Is there a gap in a dipole-conserving chain of thin-torus type?

Each site of an infinite chain has the states |0⟩, |1⟩, and H = Σhᵢ, where hᵢ acts on 4 consecutive sites as P₁ + (1/4)P₂, with orthogonal projectors on
P₁: |0110⟩ − 2|1001⟩
P₂: the span of |0101⟩, |0111⟩, |1010⟩, |1011⟩, |1101⟩, |1110⟩, |1111⟩
Bound Δ, the infimum of the positive spectrum over all finite defects and domain walls between zero-energy states.

All bounds are rounded outwards (lower ones down, upper ones up).

The moves conserve the count N(1). Up to period 3, the repeating pattern on which no term acts is 0.

Upper bounds. H maps a finite defect in such patterns only to other shapes and positions of it, and any positive level among these is at least Δ. A search of hundreds of defects for low levels gave these examples:
- …000 100011 000…, …000 1001001 000… and …000 110001 000… form a closed class, which stays in place. On it 5H = [[1,−2,0], [−2,8,−2], [0,−2,1]]. Here there is 1 zero mode, and the next level is 1/5.
- …000 11000011 000…, …000 100100011 000…, …000 110001001 000…, …000 1001001001 000… and …000 1000110001 000… form a closed class, which stays in place. On it 5H = [[2,−2,−2,0,0], [−2,5,0,−2,0], [−2,0,5,−2,0], [0,−2,−2,12,−2], [0,0,0,−2,1]]. Here there is 1 zero mode, and the next level is at most 0.1472, a root of 125x³ − 500x² + 465x − 58.
- …000 11000100011 000… belongs to a closed class of 8 shapes, which stays in place. Here there is 1 zero mode, and the next level is at most 0.1224, a root of 125x³ − 400x² + 325x − 34.

On 5 sites, h₁+h₂ splits the strings on which it acts into connected classes:
00101 (and 3 more with this spectrum): 1/4
00110 01001 (and 1 more with this spectrum): [[1,−2], [−2,4]]/5, eigenvalues 0, 1
01010 (and 10 more with this spectrum): 1/2
01101 10011 (and 1 more with this spectrum): [[9,−8], [−8,16]]/20, characteristic polynomial 20x² − 25x + 4, eigenvalues (25 − √305)/40, (25 + √305)/40

On 7 sites, h₁+h₂+h₃+h₄ has these lowest classes:
0000101 (and 7 more with this spectrum): 1/4
0001010 (and 9 more with this spectrum): 1/2
0001101 0010011 (and 1 more with this spectrum): [[9,−8], [−8,16]]/20, characteristic polynomial 20x² − 25x + 4, eigenvalues (25 − √305)/40, (25 + √305)/40
0010110 0011001 0100101 (and 1 more with this spectrum): [[14,−8,0], [−8,20,−8], [0,−8,21]]/20, characteristic polynomial 200x³ − 550x² + 433x − 91, eigenvalues 0.336, 0.886, 1.53
0011010 0100110 0101001 (and 1 more with this spectrum): [[7,−4,0], [−4,10,−4], [0,−4,13]]/10, characteristic polynomial (x − 1)(100x² − 200x + 59), eigenvalues (10 − √41)/10, 1, (10 + √41)/10
0011011 0100111 (and 1 more with this spectrum): [[14,−8], [−8,21]]/20, characteristic polynomial 40x² − 70x + 23, eigenvalues (35 − √305)/40, (35 + √305)/40
0101101 0110011 1001011 (and 1 more with this spectrum): [[19,−8,0], [−8,20,−8], [0,−8,26]]/20, characteristic polynomial 200x³ − 650x² + 633x − 175, eigenvalues 0.472, 1.11, 1.66
0110001 1000110 1001001: [[1,0,−2], [0,1,−2], [−2,−2,8]]/5, eigenvalues 0, 1/5, 9/5

Lower bounds. Let εₘ be the least nonzero level of m consecutive terms with open ends. Terms more than 3 apart commute, so their products are ≥ 0, and ‖h‖ ≤ 1. Squaring the block and adding its translates, as Knabe did, then gives Δ ≥ (mεₘ − 3²)/(m − 3), which no length below makes positive. A semidefinite program also looks for a γ for which H² − γH splits into positive m-term pieces and positive distant products, so Δ ≥ γ.
m | largest matrix | εₘ ≥ | in the class of | unknowns in the program | γ | seconds
4 | 3 | 0.1883 | 0001101 | 58 | fails (≈ −0.60) | 0.04
5 | 6 | 0.0587 | 01100011 | 138 | fails (≈ −0.60) | 0.08
6 | 6 | 0.0587 | 001100011 | 327 | fails (≈ −0.60) | 0.2
7 | 10 | 0.0587 | 0001100011 | 760 | fails (≈ −0.037) | 0.5
8 | 10 | 0.0587 | 00001100011 | 1756 | fails (≈ −0.037) | 2
9 | 20 | 0.0587 | 000001100011 | 4051 | fails (≈ −0.037) | 13

So Δ ≤ 0.1224, and none of these lower bounds is positive.